Carrying a lower bound's operators from one geometry to the next: one Al–H σ bond and one unpaired electron of H₃C···H···AlH₂ with H1 1.78 Å from C and 1.60 Å from Al

The reacting complex H₃C···H···AlH₂, with H1 1.78 Å from C and 1.60 Å from Al, in a straight line. We keep 3 electrons in 3 atom-centred combinations of ROHF/6-31G orbitals of the doublet, and freeze the other 22. They are 1 = s(H1), 2 = sp(Al→H1), 3 = sp(C).

Let a_p and b_p remove an up and a down electron from orbital p, and E_pq = a_p†a_q + b_p†b_q. Then H = Σ h_pq E_pq + ½ Σ (pq|rs) (E_pq E_rs − δ_qr E_ps) is defined by these rounded integrals, with h_pq = h_qp and (pq|rs) = (qp|rs) = (rs|pq). Any others are set to zero. That can drop small repulsion integrals. With that and the rounding, this H is only a model of the active space. Energies are in millihartree.
h11 = −1191, h22 = −759, h33 = −976, h12 = −287, h13 = −143, h23 = 9
(11|11) = 835, (11|22) = 363, (11|33) = 344, (22|22) = 385, (22|33) = 196, (33|33) = 615
(12|12) = 12, (13|13) = 6
(11|12) = 3, (11|13) = −4, (22|12) = 20, (22|13) = −3, (22|23) = −7, (33|12) = 4, (33|23) = 13

E₀ is the lowest energy of this finite-basis H for 3 electrons with total spin 1/2. ⟨H⟩ is linear in the moments γ_pq = ⟨E_pq⟩ and Γ(pq|rs) = ⟨E_pq E_rs⟩ − δ_qr γ_ps, the spin-free one- and two-electron reduced density matrices (RDMs). As H is real, we can take the state to be real, with γ_pq = γ_qp and Γ(pq|rs) = Γ(rs|pq) = Γ(qp|sr). Minimizing ⟨H⟩ over all values of the moments that meet a chosen set of necessary conditions is a semidefinite program, and gives a lower bound (the variational 2-RDM method, or bootstrap).

Our operators are the excitations E_pq, the triplet excitations M_pq = √6 b_p†a_q, the singlet pairs S_pq = b_q a_p + b_p a_q, the triplet pairs T_pq = √6 a_q a_p, the hole pairs S† and T†, and c_p = √2 a_p and c†. The square roots only clear fractions. Averaging a state over all directions of its spin leaves γ and Γ unchanged, so we always do so, for trial states too. Then γ and Γ determine the averages of our operators' products. Normal ordering gives
⟨M_pq†M_rs⟩ = 3δ_pr γ_qs − Γ(qp|rs) − 2Γ(qs|rp)
⟨T_pq†T_rs⟩ = Γ(pr|qs) − Γ(ps|qr)
For holes, add 2δ_pq w_rs + 2δ_rs w_pq − δ_ps w_rq − δ_rq w_ps to each Γ(pq|rs), where w = δ − γ.

The N-representability conditions that we impose are:
- Sum rules, two for the number of electrons and one for the total spin: Σ γ_pp = 3, Σ_r Γ(pq|rr) = 2γ_pq and Σ Γ(pq|qp) = 0.
- Box bounds: 0 ≤ γ_pp ≤ 2, 0 ≤ Γ(pp|qq) ≤ 4, and any other γ is within ±1 and Γ within ±2.
- ⟨A†A⟩ ≥ 0 for each single operator A above.
- The square O†O has ⟨O†O⟩ ≥ 0 for every real combination O of the operators in a chosen basis, so that their moment matrix ⟨A†B⟩ is positive semidefinite. It has a block for each type of operator, and the constant 1 counts as type E. Complete blocks give the P (S, T), Q (S†, T†) and G (E, M) conditions.

This H is small enough to diagonalize, so we do that first. To make a trial state, we take the main kets of the exact lowest state, and optimize and round their amplitudes. This trial state, which we don't normalize, gives an upper bound. In its kets, pq creates the singlet pair a_p†b_q† + a_q†b_p†, pp creates a_p†b_p†, and a lone p creates a_p†.
ψ = 50|11 3⟩ + 49|12 3⟩ + 38|22 3⟩ − 19|33 2⟩ − 18|33 1⟩ − 15|11 2⟩ − 11|13 2⟩ + 11|22 1⟩
Its energy is U ≈ −2495.801, and its correlation energy, counted from the determinant of its most occupied natural orbitals, is 14.3. The orbitals hold 1.08, 0.89 and 1.03 electrons. By the gap we mean U minus the lower bound, and by a gain or loss a rise or fall of the lower bound. We also solve with complete blocks beforehand, and use that bound and E₀ to judge our progress and decide when to stop.

We start with the operators that act only within orbitals {1, 2} or {3}:
Complete blocks: c, c†
Block E: all but E13, E23, E31 and E32
Block M: M11, M12, M21, M22, M33
Block S: all but S13 and S23
Block S†: all but S13† and S23†
Block T: T12
Block T†: T12†
The bound is then −2678.4.

At each step we look for single operators or small groups that would rule out the current minimizer, and shortlist them, mainly by cheap estimates that use ψ. We try each candidate by solving again, and keep the one that raises the bound most per operator. Those that we show or work through are picked afterwards: the winner, and a sample that favours large gains and violations. Choices are made before rounding, and ties or very near ties are broken arbitrarily. Gains, losses and computed bounds follow from the rounded gaps, so a very small gain or loss shows as zero. Moments, matrix entries, weights and other diagnostics are each rounded from unrounded values, so they can disagree in the last digits, or show as zero when small. Numbers are computed in floating point unless they are called proved. Proved bounds are rounded outwards, and the windows between them come from the printed numbers, as do percentages. By the minimizer we mean the optimal moments, taken near their analytic centre if they aren't unique.

The dual solution is a certificate: it writes ⟨H⟩ as the bound plus nonnegative terms, such as weighted squares. A term's slack is its value in ψ, so the slacks add up to the gap and show where the bound, or ψ, falls short. In a tight certificate, an operator's square can therefore have a large weight only if the operator nearly annihilates ψ. A certificate's split into squares isn't unique, so squares that we quote in different places can come from different splits. In tables, O combines the new operators, and perhaps some already in the basis, so that its square has a negative average at the minimizer.

Step 1. The gap is 182.6. We try 18 candidates, and show 10.
Terms with most slack, taking at most one from each block: 26(2 + Γ(23|33)) has 55; 14(2 − Γ(22|23)) has 28.
The off-diagonal moments that lower the minimizer's energy most, relative to ψ, are γ13 = 0.61 (0.34 in ψ; coefficient −286 in ⟨H⟩, counting every term with this moment), Γ(23|33) = −2 (0.13 in ψ; coefficient 26 in ⟨H⟩), Γ(22|23) = 2 (0.03 in ψ; coefficient −14 in ⟨H⟩) and Γ(11|13) = 2 (0.18 in ψ; coefficient −8 in ⟨H⟩).
add | O | ⟨O†O⟩ | in ψ | gain
E13 | E13 − 0.8 E11 | −3.0 | 0.86 | 19.6
E32 | E32 − 0.8 E22 + 0.8 E33 | −5.7 | 0.86 | 75.2
M13 | M13 − 0.9 M33 | −6.8 | 4.6 | 10.4
M13, M23, M31 | M33 − 0.7 M31 − 0.6 M13 − 0.6 M23 | −21 | 4.1 | 119.3
M23 | M23 + 0.9 M22 | −7.6 | 3.4 | 59.4
M31 | M31 − 0.9 M33 | −10 | 3.0 | 15.0
M32 | M32 + 0.9 M22 | −7.7 | 2.8 | 61.9
S23 | S33 + 0.9 S23 | −6.7 | 0.94 | 77.0
S23† | S33† + 0.9 S23† | −6.5 | 0.81 | 74.9
T13†, T23† | T12† − 0.6 T23† − 0.4 T13† | −0.55 | 0.028 | 0.0
We keep S23, which takes a singlet pair from sp(Al→H1) and sp(C).

Steps 2 to 5, showing only what we keep:
step | gap | add | O | ⟨O†O⟩ | in ψ | gain
2 | 105.6 | E13 | E13 − 0.8 E11 | −3.1 | 0.86 | 20.0
3 | 85.6 | S13 | S33 − 0.8 S13 | −1.6 | 0.05 | 59.7
4 | 25.88 | S13† | S11† + 0.8 S13† − 0.7 S22† | −0.42 | 0.035 | 22.05
5 | 3.83 | S23† | S11† − 0.8 S23† + 0.6 S12† | −0.53 | 0.047 | 1.84

With 5 operators added, the gap is 1.986. We stop here, and accept this gap against the 0.839 that complete blocks would leave. We try removing each operator in turn, and drop 15 that add little. We keep these, with a gap of 1.986:
Complete blocks: S, S†
Block M: M11, M12, M21, M22, M33

The sum-of-squares certificate for the conditions that we chose, rounded to rational numbers and verified in exact arithmetic, proves E₀ ≥ −2497.788. These are some of its main squares:
weight | operator | slack
73 | S11 − 0.66 S22 − 0.38 S12 − 0.36 S13 + … | 0.05
73 | S33 − 0.66 S13 + 0.11 S12 + 0.1 S23 + … | 0.35
64 | M12 − 0.78 M21 − 0.76 M11 + 0.66 M22 + … | 1.15
53 | S11† + 0.47 S13† − 0.46 S22† + 0.19 S12† + … | 0.10
The operator S11 − 1.1 S12 takes an electron from the antibonding combination of s(H1) and sp(Al→H1), φ1 − 1.1φ2 (where φ_p is orbital p), which holds only 0.07 electrons. So its square averages to only 0.089 in ψ, against 1.0 for S11 alone.
To see why S33 and S13 go together, note that S33|33 2⟩ = −2 S13|12 3⟩. These kets have amplitudes −19 and 49 in ψ, so they cancel in S33 − 0.78 S13. Its square averages to 0.046 in ψ, against 0.25 for S33 alone.
The operator M12 − 0.9 M11 takes an electron from the antibonding combination of sp(Al→H1) and s(H1), φ2 − 0.9φ1, which holds only 0.07 electrons. So its square averages to only 0.20 in ψ, against 0.94 for M12 alone.

With the trial state, we have proved −2497.788 ≤ E₀ ≤ −2495.801, a window of 1.987, or 14% of ψ's correlation energy. Our earlier diagonalization gave E₀ ≈ −2495.829, so the lower bound is off by 1.959 and the upper by 0.028.

The next geometry: 3 electrons in 3 orbitals of H₃C···H···AlH₂ with H1 1.48 Å from C and 1.67 Å from Al. The orbitals are now 1 = s(H1), 2 = sp(Al), 3 = sp(C). We number each geometry's orbitals to match the last as well as we can, by their names, integrals and mean-field density, and carry each operator over by those numbers. H now has these integrals:
h11 = −1218, h22 = −775, h33 = −1035, h12 = −274, h13 = −233, h23 = 10
(11|11) = 867, (11|22) = 361, (11|33) = 401, (22|22) = 384, (22|33) = 211, (33|33) = 639
(12|12) = 12, (13|13) = 9
(11|23) = 3, (22|12) = 18, (22|13) = −2, (22|23) = −4, (33|13) = −2, (33|23) = 18

As before, we first diagonalize H, solve with complete blocks, and make a trial state:
ψ = 20|11 3⟩ + 17|12 3⟩ + 16|22 3⟩ − 16|33 2⟩ − 13|11 2⟩ − 13|13 2⟩ − 12|33 1⟩ + 8|22 1⟩
Its energy is U ≈ −2593.979, and its correlation energy, counted from the determinant of its most occupied natural orbitals, is 20. The orbitals hold 1.02, 0.92 and 1.06 electrons.

With the same 17 operators, the bound is −2597.38 and the gap is 3.40. This is what removing some of them would lose, for the last H and for this one:
operator | loss before | loss now
M11 | 1.84 | 0.00
M21 | 1.84 | 0.00
S23 | 22.76 | 46.7
S33 | 83.4 | 154.5
S11† | 44.7 | 129.9
S12† | 19.48 | 59.5
S22† | 12.56 | 27.4
S23† | 2.32 | 14.41

We add nothing here, and accept this gap against the 1.575 that complete blocks would leave. We try removing each operator in turn, and drop M11, M12, M21, M22 and M33, which add little. The gap is then 3.40.

The sum-of-squares certificate for the conditions that we chose, rounded to rational numbers and verified in exact arithmetic, proves E₀ ≥ −2597.39. These are some of its main squares:
weight | operator | slack
96 | S11 − 0.59 S12 − 0.41 S13 − 0.13 S22 + … | 0.31
93 | S12† + 0.66 S22† + 0.62 S11† + 0.15 S23† + … | 0.80
83 | S22 − 0.73 S12 + 0.16 S13 + 0.06 S33 | 0.37
79 | S33 − 0.86 S13 + 0.3 S12 | 0.88
The operator S11 − 1.1 S12 takes an electron from the antibonding combination of s(H1) and sp(Al), φ1 − 1.1φ2, which holds only 0.22 electrons. So its square averages to only 0.24 in ψ, against 0.86 for S11 alone.

With the trial state, we have proved −2597.39 ≤ E₀ ≤ −2593.97, a window of 3.42, or 17% of ψ's correlation energy. Our earlier diagonalization gave E₀ ≈ −2594.04, so the lower bound is off by 3.35 and the upper by 0.07.

The next geometry: 3 electrons in 3 orbitals of H₃C···H···AlH₂ with H1 1.31 Å from C and 1.78 Å from Al. H now has these integrals:
h11 = −1217, h22 = −776, h33 = −1079, h12 = −251, h13 = −316, h23 = 13
(11|11) = 887, (11|22) = 346, (11|33) = 444, (22|22) = 374, (22|33) = 215, (33|33) = 688
(12|12) = 10, (13|13) = 11
(11|12) = 2, (11|13) = 3, (11|23) = 5, (22|12) = 14, (33|12) = −2, (33|13) = −2, (33|23) = 19

As before, we first diagonalize H, solve with complete blocks, and make a trial state:
ψ = 50|33 2⟩ + 47|13 2⟩ + 40|11 2⟩ − 36|11 3⟩ − 32|22 3⟩ + 29|33 1⟩ − 25|12 3⟩ − 20|22 1⟩
Its energy is U ≈ −2685.682, and its correlation energy, counted from the determinant of its most occupied natural orbitals, is 20. The orbitals hold 0.96, 0.95 and 1.09 electrons.

With the same 12 operators, the bound is −2689.75 and the gap is 4.07. This is what removing some of them would lose, for the last H and for this one:
operator | loss before | loss now
S13 | 349 | 385
S22 | 126.0 | 122.1
S33 | 160.1 | 204.7
S11† | 209.8 | 225.4
S12† | 345 | 381
S13† | 354 | 387
S22† | 162.2 | 151.8
S33† | 159.2 | 200.5

Step 1. The gap is 4.07. We try 6 candidates.
Slack in each block or other part of the certificate, leaving out any that rounds to zero: S 2.05, S† 2.02.
Terms with most slack: the square of S13 − 0.89 S33 − 0.83 S12 + 0.55 S23 + … with weight 57 has 1.6; the square of S12† − 0.8 S33† + 0.72 S23† − 0.69 S13† + … with weight 61 has 1.5.
(a) The minimizer has Γ(13|31) = 0.29 (0.26 in ψ; coefficient 11 in ⟨H⟩) and Γ(12|31) = 0.463 (0.436 in ψ; coefficient 0 in ⟨H⟩). For A = T13†, B = T12† and C = T23†,
⟨A†A⟩ = 6 − 3γ11 − 3γ33 + Γ(11|33) − Γ(13|31) = 0.3699
⟨A†B⟩ = −3γ23 + Γ(11|23) − Γ(12|31) = −0.639, ⟨B†B⟩ = 6 − 3γ11 − 3γ22 + Γ(11|22) − Γ(12|21) = 1.084
⟨A†C⟩ = −3γ12 + Γ(12|33) − Γ(13|32) = −0.751, ⟨B†C⟩ = 3γ13 + Γ(12|23) − Γ(13|22) = 1.254, ⟨C†C⟩ = 6 − 3γ22 − 3γ33 + Γ(22|33) − Γ(23|32) = 1.55
So O = A + 0.4B + 0.15C has ⟨O†O⟩ = −0.0078, against 0.017 in ψ.
Adding T12†, T13† and T23† gains 0.16.
(b) The minimizer has Γ(13|31) = 0.29 (0.26 in ψ; coefficient 11 in ⟨H⟩) and Γ(11|33) = 0.801 (0.784 in ψ). For A = M13, B = M33, C = M23 and D = M11,
⟨A†A⟩ = 3γ33 − 2Γ(11|33) − Γ(13|31) = 1.360
⟨A†B⟩ = −3Γ(13|33) = −1.347, ⟨B†B⟩ = 3γ33 − 3Γ(33|33) = 2.006
⟨A†C⟩ = −2Γ(12|33) − Γ(13|32) = −0.877, ⟨B†C⟩ = −3Γ(23|33) = −0.154, ⟨C†C⟩ = 3γ33 − 2Γ(22|33) − Γ(23|32) = 2.056
⟨A†D⟩ = 3γ13 − 3Γ(11|13) = 1.267, ⟨B†D⟩ = −Γ(11|33) − 2Γ(13|31) = −1.38, ⟨C†D⟩ = −Γ(11|23) − 2Γ(12|31) = −0.74, ⟨D†D⟩ = 3γ11 − 3Γ(11|11) = 1.84
So O = A + 0.8B + 0.5C + 0.1D has ⟨O†O⟩ = −0.021, against 0.025 in ψ.
Adding M11, M13, M23 and M33 gains 0.33.
Gains from other candidates: M13, M23 and M33 → 0.20; M31, M32 and M33 → 0.03; T12, T13 and T23 → 0.16; T12† and T13† → 0.08.
We keep M11, M13, M23 and M33.

Step 2. The gap is 3.74. We try 11 candidates, and show 9.
Off the diagonal, the energy is lowered most by Γ(13|13) = 0.243 (0.255 in ψ; coefficient 11 in ⟨H⟩) and Γ(23|33) = 0.0584 (0.0614 in ψ; coefficient 38 in ⟨H⟩).
add | O | ⟨O†O⟩ | in ψ | gain
M12 | M11 − M13 − 0.71 M12 − 0.09 M23 | −0.0043 | 0.037 | 0.22
M12, M21 | M11 − M13 − 0.7 M12 − 0.16 M23 + 0.1 M21 | −0.013 | 0.029 | 0.92
M12, M21, M31, M32 | M31 + 0.8 M11 + 0.5 M21 − 0.2 M32 − 0.1 M12 | −0.013 | 0.018 | 2.43
M12, M31, M32 | M33 + 0.9 M13 − 0.6 M31 + 0.5 M32 + 0.4 M23 + 0.2 M12 | −0.019 | 0.028 | 1.60
M12, M32 | M11 − M13 − 0.8 M12 − 0.1 M23 − 0.1 M32 | −0.011 | 0.030 | 0.90
M21 | M13 + 0.72 M33 + 0.54 M23 − 0.09 M21 | −0.0012 | 0.017 | 0.08
M21, M31, M32 | M31 + 0.8 M11 + 0.6 M21 − 0.1 M32 − 0.06 M23 | −0.012 | 0.026 | 1.74
M22 | M13 + 0.72 M33 + 0.48 M23 − 0.05 M22 | −0.0012 | 0.017 | 0.08
M32 | M13 + 0.84 M33 + 0.56 M23 + 0.2 M11 + 0.1 M32 | −0.0038 | 0.027 | 0.13
We keep M12, M21, M31 and M32.

With 8 operators added, the gap is 1.311. We stop here, and accept this gap against the 1.212 that complete blocks would leave. We try removing each operator in turn, but drop none.

The sum-of-squares certificate for the conditions that we chose, rounded to rational numbers and verified in exact arithmetic, proves E₀ ≥ −2686.993. These are some of its main squares:
weight | operator | slack
87 | S11 − 0.74 S33 − 0.56 S23 − 0.35 S22 + … | 0.01
63 | M13 − 0.97 M31 + 0.8 M33 − 0.71 M11 + … | 0.63
57 | S33† − 0.51 S12† + 0.49 S13† − 0.44 S11† + … | 0.23
39 | S22† + 0.76 S12† − 0.73 S23† + 0.44 S11† + … | 0.04
Note that S11|11 2⟩ = S33|33 2⟩. These kets have amplitudes 40 and 50 in ψ, so they cancel in S11 − 0.8 S33. Its square averages to 0.47 in ψ, against 0.74 for S11 alone.

With the trial state, we have proved −2686.993 ≤ E₀ ≤ −2685.682, a window of 1.311, or 6.6% of ψ's correlation energy. Our earlier diagonalization gave E₀ ≈ −2685.724, so the lower bound is off by 1.269 and the upper by 0.042.

Here is a summary, with the gap that each H has if we give it the final basis, or complete blocks:
H1–C minus H1–Al in Å | gap at first | added | dropped | kept | gap then | with the final basis | with complete blocks
0.18 | 182.6 | 5 | 15 | 17 | 1.986 | 1.809 | 0.839
−0.19 | 3.40 | 0 | 5 | 12 | 3.40 | 2.338 | 1.575
−0.47 | 4.07 | 8 | 0 | 20 | 1.311 | 1.311 | 1.212